Choosing moments to bound the energy of the cation of isoxazole in the Pariser–Parr–Pople model

The neutral parent is C₃H₃NO, with the SMILES c1cnoc1. Its five heavy atoms, numbered in that order, have one π orbital each, and the five bonds are 1–2–3–4–5 and 1–5. The Hamiltonian is H = −t Σ hᵢⱼ + Σ εᵢnᵢ + U Σ nᵢ↑nᵢ↓ + Σ Vᵢⱼ(nᵢ − zᵢ)(nⱼ − zⱼ), where hᵢⱼ = Σσ (c†ᵢσ cⱼσ + h.c.) hops along a bond. Here t = 2.4 eV and U = 8 eV. The site energy εᵢ is −2 eV on nitrogen 3, −10 eV on oxygen 4, and 0 elsewhere. The core charge zᵢ is 2 on atom 4, and 1 elsewhere. The geometry is idealized as flat, with bonds of 1.4 Å and regular rings. The last sum has each pair of atoms once. At r Å apart, Vᵢⱼ is the screened form U/(2√(1 + 0.6117r²)) rounded to 0.01 eV, which at the shortest distances gives 2.70 eV at 1.40 Å and 1.97 eV at 2.265 Å.

E₀ is the lowest energy of this finite lattice model with five π electrons. Which of 10 families of constraints raise a lower bound on it most cheaply?

Bounds are rounded outwards (lower ones down, upper ones up), and in the table of candidates, shares between 1.5% and 2% are rounded down. Unless stated otherwise, gaps and percentages come from the printed numbers.

The Hückel levels are −11.217, −3.798, −2.259, 1.558 and 3.716 eV, so five free electrons leave an open shell, with one in the orbital at −2.259 eV, at a total of −32.29 eV. With the interaction, the best determinant found gives E₀ ≤ −22.8335 eV, and a numerical eigenvector of spin 1/2 over 100 determinants gives E₀ ≤ −23.3847 eV. Their difference, 0.5512 eV, serves as the correlation energy.

A ground state chosen with total Sᶻ = ½ makes the matrix ⟨A†B⟩ positive semidefinite for A, B in any list of operators, and has ⟨A†(Σnᵢ − 5)⟩ = ⟨A†(Sᶻ − ½)⟩ = 0, so the least ⟨H⟩ under these conditions is a lower bound. The first list has 1, cᵢσ, nᵢ, nᵢ↑nᵢ↓, cᵢ↑cᵢ↓, the spins Sᵢ and their adjoints. There are 145 unknown moments, and the bound is −26.6529 eV. No state has the optimal moments found. They make atom 2 empty, single and double with probabilities p₀ = 0.030, p₁ = 0.970 and p₂ = 0.000, for which Cauchy–Schwarz limits √(⟨h₁₂⟩² + ⟨h₂₃⟩²) to √(8p₁)(√p₀ + √p₂) = 0.48, yet they have √(1.471² + 1.138²) = 1.86.

At atom 1 the equations of motion are
  [c₁↑, H] = −2.4c₂↑ − 2.4c₅↑ + 8n₁↓c₁↑ + φc₁↑,
  [n₁↓c₁↑, H] = 8n₁↓c₁↑ + φn₁↓c₁↑ − 2.4(n₁↓c₂↑ − S⁻₁c₂↓ + c†₂↓c₁↑c₁↓) − 2.4(n₁↓c₅↑ − S⁻₁c₅↓ + c†₅↓c₁↑c₁↓),
where φ = 2.7(n₂ − 1) + 2.7(n₅ − 1) + 1.97(n₃ − 1) + 1.97(n₄ − 2) is the potential of the other atoms.
They suggest some of these 10 candidates, each taken together with adjoints, spin-rotated images and i ↔ j:
- Hubbard operators: nᵢ↓cᵢ↑ on the 5 atoms
- spin-flip hops: c†ᵢ↑cⱼ↓ on the 5 bonds
- singlet pairs: cᵢ↑cⱼ↓ − cᵢ↓cⱼ↑ on the 5 bonds
- spin-dressed electrons: Sᶻᵢcⱼ↑ + S⁻ᵢcⱼ↓ on the 5 bonds
- pair-dressed holes: c†ⱼ↓cᵢ↑cᵢ↓ on the 5 bonds
- electron triples: cᵢ↑cᵢ↓cⱼ↑ on the 5 bonds
- assisted hops: Σσ (nᵢ,−σ − ½)c†ᵢσ cⱼσ on the 5 bonds
- distant spin dressings: Sᶻᵢcₖ↑ + S⁻ᵢcₖ↓ on the 5 pairs i, k two bonds apart
- distant pairs: cᵢσ cₖσ′ on the 5 pairs i, k two bonds apart
- two-site density matrices: ρ ⪰ 0 on the 5 bonds

Each round tries every candidate left. The table gives the share of the remaining gap that it closes, and in brackets the moments that it adds. Of those that close at least 2% and a third of the round's largest share, the best per added moment is kept. A row ends when its family is kept. We stop after six rounds. Figures for sets whose bounds aren't printed use unrounded values.

candidate | round 1 | round 2 | round 3 | round 4 | round 5 | round 6
Hubbard operators | 70% (60) | 68% (30)
spin-flip hops | 7% (150) | 12% (130) | 0% (130) | 1% (110) | 0.4% (85) | 0.2% (65)
singlet pairs | 43% (35) | 23% (25) | 1.5% (25) | 1% (25) | 3% (25) | 5% (10)
spin-dressed electrons | 0.1% (175) | 30% (145) | 36% (205)
pair-dressed holes | 39% (140) | 23% (120) | 17% (180) | 23% (290) | 25% (335)
electron triples | 3% (130) | 6% (110) | <0.1% (110) | 4% (100) | 2% (100) | 15% (40)
assisted hops | 43% (215) | 21% (185) | 9% (180) | 5% (180) | 3% (150) | 3% (130)
distant spin dressings | 0.1% (175) | 14% (175) | 19% (205) | 29% (305)
distant pairs | 4% (110) | 11% (110) | 1% (90) | 1% (90) | 0% (75) | 0.4% (45)
two-site density matrices | 42% (30)

round | added | moments | largest block | seconds for the kept set | E₀ ≥ | gap/correlation energy
1 | two-site density matrices | 175 | 14 | 0.1 | −25.2789 | 344%
2 | Hubbard operators | 205 | 14 | 0.1 | −23.9969 | 111%
3 | spin-dressed electrons | 410 | 20 | 0.3 | −23.7757 | 71%
4 | distant spin dressings | 715 | 30 | 1.1 | −23.6624 | 50%
5 | pair-dressed holes | 1050 | 40 | 1.8 | −23.5942 | 38%
6 | singlet pairs | 1060 | 40 | 1.9 | −23.5829 | 36%

The spin-dressed electrons work together with the two-site density matrices: they raise the bound by 0.003 eV in round 1, but by 0.568 eV in round 2. Once the Hubbard operators are in, the gain from pair-dressed holes falls from 0.441 eV to 0.105 eV. Leaving one family out of the final set multiplies its gap by 1.96 (two-site density matrices), 1.94 (Hubbard operators), 1.89 (spin-dressed electrons), 1.42 (distant spin dressings), 1.35 (pair-dressed holes) and 1.06 (singlet pairs).

Here are some uncertified moments of the optima found, beside the trial state's. Some spin correlations are left out.

moment | round 1 | round 2 | round 6 | trial state
⟨n₁⟩ | 0.885 | 0.842 | 0.850 | 0.851
⟨n₂⟩ | 0.924 | 0.891 | 0.871 | 0.881
⟨n₃⟩ | 0.957 | 0.978 | 0.947 | 0.938
⟨n₄⟩ | 1.495 | 1.602 | 1.647 | 1.671
⟨n₅⟩ | 0.740 | 0.686 | 0.684 | 0.659
⟨n₁↑n₁↓⟩ | 0.049 | 0.085 | 0.104 | 0.109
⟨n₂↑n₂↓⟩ | 0.070 | 0.104 | 0.118 | 0.126
⟨n₃↑n₃↓⟩ | 0.076 | 0.123 | 0.118 | 0.113
⟨n₄↑n₄↓⟩ | 0.504 | 0.615 | 0.662 | 0.685
⟨n₅↑n₅↓⟩ | 0.018 | 0.041 | 0.044 | 0.040
⟨h₁₂⟩ | 1.205 | 1.218 | 1.274 | 1.318
⟨h₁₅⟩ | 0.973 | 0.915 | 0.899 | 0.885
⟨h₂₃⟩ | 1.264 | 1.173 | 1.146 | 1.147
⟨h₃₄⟩ | 0.966 | 0.849 | 0.782 | 0.757
⟨h₄₅⟩ | 1.171 | 1.061 | 1.022 | 1.013
⟨S₁·S₂⟩ | – | – | −0.255 | −0.266
⟨S₁·S₅⟩ | – | – | −0.074 | −0.059
⟨S₂·S₃⟩ | – | – | −0.215 | −0.215
⟨S₃·S₄⟩ | – | – | −0.080 | −0.073

The mean occupations per one-electron orbital, each rounded on its own, are:

level | round 1 | round 2 | round 6 | trial state
−11.217 | 1.876 | 1.919 | 1.929 | 1.938
−3.798 | 1.776 | 1.820 | 1.854 | 1.898
−2.259 | 1.200 | 1.084 | 1.048 | 1.008
1.558 | 0.141 | 0.125 | 0.113 | 0.101
3.716 | 0.007 | 0.053 | 0.056 | 0.054

With the multipliers checked in interval arithmetic, the families kept give −23.5829 ≤ E₀ ≤ −23.3847 eV.